H in a magnetic field of 2 and in a cavity of radius 1.5: finding a lower bound with a short, complete proof

An electron moves at distance r from a charge 1 fixed at the origin, and at distance ρ from the z axis. A magnetic field of strength 2 is parallel to z. In the symmetric gauge, and with spin left out, it adds 2²/8 times the squared distance from the axis. A hard wall confines it to r ≤ 1.5. E is the lowest level with angular momentum 0 about the z axis. In atomic units
  H = −∇²/2 + V, with V = ρ²/2 − 1/r.
A large variational calculation gives a computed E, which guides the searches but is not used in the proofs. The task is to prove a lower bound without a basis set, and to find an upper bound.

The configurations are 0 ≤ ρ ≤ r ≤ 1.5. The lowest state is unique and has no nodes, so it is a function of r and ρ. With Δ = ∇²,
  |∇r|² = 1, |∇ρ|² = 1, ∇r·∇ρ = ρ/r, Δr = 2/r, Δρ = 1/ρ.

The local energy of φ = exp(−S) is
  W = Hφ/φ = V + ΔS/2 − |∇S|²/2.
For any state ψ of this form, integration by parts gives ⟨ψ|H − W|ψ⟩ = ∫|∇ψ − ψ∇φ/φ|²/2 ≥ 0, so E ≥ inf W (Barta's inequality). Here S must be finite inside the region. It may have cusps, but no kink across a surface, which would add a delta function to W. To be checked by hand, the proof must be short, so allow at most 20 terms in the numerator of W minus a constant, as one fraction in r and ρ. Limits are for ε → 0⁺. Proved bounds are rounded outwards.

A beam search adds simple terms to S one at a time, within that limit, with constants sized from the variational calculation. At each step it keeps up to three forms of S, judged by their gap to the computed E and the length of the numerator, and in all it tries about 30. The steps below retrace the start of the winning form, and show in hindsight that all but the last fall short of the final bound. Each new term is compared with others that are picked afterwards, from those that do clearly worse, or from the best few of those that are too long for the search.

Start with S = αr + β ln(2.25 − r²), for which
  W = (α − 1)/r + ρ²/2 − 3β/(2.25 − r²) − 2βr²/(2.25 − r²)² − (α − 2βr/(2.25 − r²))²/2.
A search over simple configurations finds a few that bound inf W from above.
  At r = ε, ρ = 0 (at the origin, along the axis), εW tends to C₁ = α − 1, which must not be negative.
  At r = 1, ρ = 0 (along the axis), W is W₁ = −α²/2 + 8αβ/5 − 32β²/25 + α − 92β/25 − 1.
So inf W ≤ W₁ + 13C₁/10 = −α²/2 + 8αβ/5 − 32β²/25 + 23α/10 − 92β/25 − 23/10 = 69/200 − (10α − 16β − 23)²/200. Whatever the coefficients, that is at most 0.35.

Some candidates for a term γf, with all the coefficients optimized (computed):
  f | terms in the numerator | best γ | inf W
  r³ | 12 | −0.025 | 0.333
  ρ² | 12 | 0.10 | 0.523
  rρ²/(0.3 + r) | 26 | 0.14 | 0.512
  ln(1 + ρ) | 27 | 0.17 | 0.481
  ρ⁴ | 17 | no gain (meaning under about 1% of what is left to gain)
The winning form has f = ρ², for which Δf = 4, so that S = αr + β ln(2.25 − r²) + γρ².
The winning form has one more term, ln(0.3 + r), which raises inf W to about 0.585 (computed). But no short proof is found beyond this step, so stop here.
This step's optimum has α ≈ 1.00, β ≈ −0.900 and γ ≈ 0.101. To leave room to round the coefficients, aim for E ≥ 0.51. No short proof of that is found, nor of E ≥ 0.5, so settle for E ≥ 0.45. The best bound proved along the way is E ≥ 0.51, with S = r − 9 ln(2.25 − r²)/10 + ρ²/10, but its proof is not short enough to check by hand.

Round the coefficients to fractions one at a time, optimizing the rest again. Repeat with larger denominators, and keep the shortest proof found. With S = r − 9 ln(2.25 − r²)/10 + ρ²/10,
  ∂S/∂r = 1 + 9r/(5(2.25 − r²)) = (45 + 36r − 20r²)/(5(9 − 4r²))
  ∂S/∂ρ = ρ/5
  ΔS = 2/r + 2/5 + 27/(5(2.25 − r²)) + 18r²/(5(2.25 − r²)²)
Multiply W − 0.45 by D = 100r(9 − 4r²)², which is positive, one part at a time:
  D(V − 0.45) = −8100 − 3645r + 7200r² + 3240r³ + 4050rρ² − 1600r⁴ − 720r⁵ − 3600r³ρ² + 800r⁵ρ²
  DΔS/2 = 8100 + 11340r − 7200r² − 2880r³ + 1600r⁴ + 320r⁵
  D|∇S|²/2 = 2r(45 + 36r − 20r²)² + 4ρ²(45 + 36r − 20r²)(9 − 4r²) + 2rρ²(9 − 4r²)²
    = 4050r + 6480r² + 1620ρ² − 1008r³ + 1458rρ² − 2880r⁴ − 1440r²ρ² + 800r⁵ − 720r³ρ² + 320r⁴ρ² + 32r⁵ρ²
  N = D(W − 0.45) = 3645r − 6480r² − 1620ρ² + 1368r³ + 2592rρ² + 2880r⁴ + 1440r²ρ² − 1200r⁵ − 2880r³ρ² − 320r⁴ρ² + 768r⁵ρ²
Put r = 3v/2 and ρ = 3vw/2, with 0 ≤ v ≤ 1 and 0 ≤ w ≤ 1. Then
  2N = 243vN₁
  N₁ = 45 − 120v + 38v² + 120v³ − 30vw² − 75v⁴ + 72v²w² + 60v³w² − 180v⁴w² − 30v⁵w² + 108v⁶w²
    = (1 − w²)N₂ + w²N₃
  N₂ = 45 − 120v + 38v² + 120v³ − 75v⁴
    Its terms come closest to cancelling near v = 0.69, so try simple squares, including some that are small there, and choose among them by linear programming:
    = (1 − v²)(10 + v)(2 − 3v)² + (1 − v)²(10 + 11v + 12v² + 3v³)/2 + v/2 + 15v⁵/2
  N₃ = 45 − 150v + 110v² + 180v³ − 255v⁴ − 30v⁵ + 108v⁶
    Its terms come closest to cancelling near v = 0.83, so try simple squares, including some that are small there, and choose among them by linear programming:
    = 5v³(2 − 3v²)² + 100v⁴(1 − v)³/3 + 2(1 − v)⁵(45 + 88v + 20v²)/3 + 15(1 − v)⁴ + 4v/3 + 5v⁷/3
In the final forms, every term is a product of squares and of factors that are nonnegative in the allowed ranges, so W ≥ 0.45 everywhere, and E ≥ 0.45.

For an upper bound, try ψ = P, with P equal to (2.25 − r²) times a polynomial. With the parameters optimized (computed), a constant polynomial gives 1.125.
For one more term in it, eight candidates are tried. The best, and a few of those that do clearly worse, would give:
  r: 0.643
  r³: 0.823
  r⁴: 0.886
  r² − ρ²: 1.032
Keep r.
The other seven are tried for the next term, and are listed in the same way:
  rρ²: 0.637
  r²: 0.612
  r³: 0.615
Keep r².

Take S = 0 and P = (8 − 7r + 2r²)(2.25 − r²). By the variational principle E ≤ ⟨WP² + |∇P|²/2⟩/⟨P²⟩, where ⟨X⟩ is the mean of X over the allowed region. Here
  W = V + ΔS/2 − |∇S|²/2 = ρ²/2 − 1/r
  P² = 324 − 567r + 1953r²/16 + 1449r³/4 − 1121r⁴/4 + 14r⁵ + 63r⁶ − 28r⁷ + 4r⁸
  |∇P|²/2 = (63 + 28r − 84r² + 32r³)²/32
Averaged over directions, ρ² → 2r²/3. The radial integral has the weight r², with r from 0 to 1.5. Every integrand is then a polynomial.
With the exact means, ⟨P²⟩ ≈ 17.6711 and ⟨WP² + |∇P|²/2⟩ ≈ 10.8325, which proves E ≤ 0.614.

Together, 0.45 ≤ E ≤ 0.614, a window of 0.164.